Bounds on the charge gap of a C₉H₉ radical with one heptagon in the Pariser–Parr–Pople model

The molecule is C₉H₉, with the SMILES [CH2]C=C1C=CC=CC=C1. Its nine carbons, numbered in that order, have one π orbital each, and the nine bonds are 1–2–…–9 and 3–9. The Hamiltonian is H = −t Σ hᵢⱼ + U Σ nᵢ↑nᵢ↓ + Σ Vᵢⱼ(nᵢ − 1)(nⱼ − 1), where hᵢⱼ = Σσ (c†ᵢσ cⱼσ + h.c.) hops along a bond. Here t = 2.4 eV and U = 8 eV. The geometry is idealized as flat, with bonds of 1.4 Å, regular rings, radial bonds from the rings and 120° angles in the chains; 1–2–3–9 is trans. The last sum has each pair of atoms once. At r Å apart, Vᵢⱼ is the screened form U/(2√(1 + 0.6117r²)) rounded to 0.01 eV, which at the shortest distances gives 2.70 eV at 1.40 Å, 1.90 eV at 2.37 Å and 1.87 eV at 2.42 Å.

E(N) is the lowest energy of this finite lattice model with N π electrons and any spin. We bound Δ = E(10) + E(8) − 2E(9), the model's ionization energy less its electron affinity.

Bounds are rounded outwards (lower ones down, upper ones up). Differences and percentages come from the printed numbers.

The Hückel levels are −5.100, −3.697, −2.993, −1.937, 0.811, 1.068, 2.645, 4.325 and 4.878 eV, so nine free electrons leave an open shell, with one in the orbital at 0.811 eV. Atom by atom, the frontier orbital is (0.50, −0.17, −0.44, 0.16, 0.39, −0.29, −0.29, 0.39, 0.16) at 0.811 eV. The interaction alone is least for occupations such as 111111110, 111111111 and 211111111, with 8, 9 and 10 electrons.

energy | N = 8 | N = 9 | N = 10 | second difference
free electrons | −27.454 | −26.643 | −25.832 | 0.000
least interaction energy | 0 | 0 | 8 | 8
best determinant found (upper bounds) | −17.996 | −14.854 | −8.946 | 2.766
Lanczos vector (upper bounds) | −19.825 | −16.630 | −10.409 | 3.026

The Lanczos vectors have spins 0, 1/2 and 1. To prove Δ > 0, lower bounds on E(8) and E(10) must add up to more than 2×(−16.630) = −33.260 eV. For each N we minimize ⟨H⟩ over moments for which ⟨A†B⟩ is a positive semidefinite matrix and ⟨A†(Σnᵢ − N)⟩ = 0, and verify the dual solution in interval arithmetic. For N = 9 every multiplet has a member with total Sᶻ = ½, so that is fixed too. Rung 0 draws A and B from 1, cᵢσ, nᵢ, nᵢ↑nᵢ↓, cᵢ↑cᵢ↓ and the spins Sᵢ, and each later rung adds a family, all together with adjoints, spin-rotated images and i ↔ j.

rung | added | most moments | seconds | E(8) ≥ | E(9) ≥ | E(10) ≥ | Δ ≥ | Δ ≤
0 | – | 495 | 0.4 | −28.051 | −26.523 | −18.277 | −13.068 | 22.812
1 | nᵢ↓cᵢ↑ on the 9 atoms | 711 | 0.6 | −21.818 | −18.948 | −13.358 | −1.916 | 7.662
2 | c†ᵢσ cⱼσ′ and cᵢσ cⱼσ′ on the 9 bonds | 1889 | 7.1 | −20.920 | −18.099 | −12.551 | −0.211 | 5.964
3 | Sᶻᵢcⱼ↑ + S⁻ᵢcⱼ↓ on the 9 bonds | 2601 | 12 | −20.478 | −17.523 | −11.713 | 1.069 | 4.812
4 | nᵢcⱼ↑ on the 9 bonds | 3769 | 37 | −20.328 | −17.416 | −11.570 | 1.362 | 4.598

Rung 3 is the first to prove Δ > 0. By the last, nine electrons are favoured over both 8 and 10 for every chemical potential between −16.630 + 20.328 = 3.698 and −11.570 + 16.630 = 5.060 eV. The last brackets on the three energies are 0.503, 0.786 and 1.161 eV wide, which makes that on Δ 3.236 eV wide, or 107% of the trial states' |Δ|.

Rung 3 gives these bounds when it is told less about the sector.

rung 3 with | E(8) ≥ | E(9) ≥ | E(10) ≥ | Δ ≥ | Δ ≤
no condition on Sᶻ | −20.478 | −17.754 | −11.713 | 1.069 | 5.274
only ⟨Σnᵢ⟩ = N | −20.478 | −17.754 | −11.713 | 1.069 | 5.274

These are some of the last rung's uncertified moments, with the trial states' in brackets.

moment | N = 8 | N = 9 | N = 10
⟨n₁⟩ | 0.903 (0.911) | 1.003 (1.020) | 1.121 (1.112)
⟨n₂⟩ | 0.970 (0.987) | 1.005 (1.017) | 1.069 (1.053)
⟨n₃⟩ | 0.876 (0.869) | 1.001 (1.034) | 1.121 (1.105)
⟨n₄⟩ | 0.879 (0.878) | 0.997 (0.959) | 1.108 (1.132)
⟨n₅⟩ | 0.876 (0.869) | 1.000 (1.017) | 1.115 (1.101)
⟨n₆⟩ | 0.873 (0.872) | 0.998 (0.986) | 1.119 (1.130)
⟨n₇⟩ | 0.872 (0.871) | 0.999 (0.989) | 1.119 (1.129)
Σ⟨nᵢ↑nᵢ↓⟩ | 1.024 (1.132) | 1.308 (1.401) | 1.922 (2.053)

For the plain Hubbard model on the same graph, in units of t, rung 2 gives:

model | E(8) | E(9) | E(10) | Δ ≥ | trial Δ | Δ ≤
Hubbard, U = 1t | [−9.904, −9.813] | [−9.243, −9.044] | [−8.511, −8.136] | −0.327 | 0.139 | 0.537
Hubbard, U = 2t | [−8.785, −8.485] | [−7.828, −7.342] | [−6.578, −5.891] | −0.679 | 0.308 | 1.280
Hubbard, U = 4t | [−7.300, −6.597] | [−5.788, −4.991] | [−3.244, −2.138] | −0.562 | 1.247 | 2.841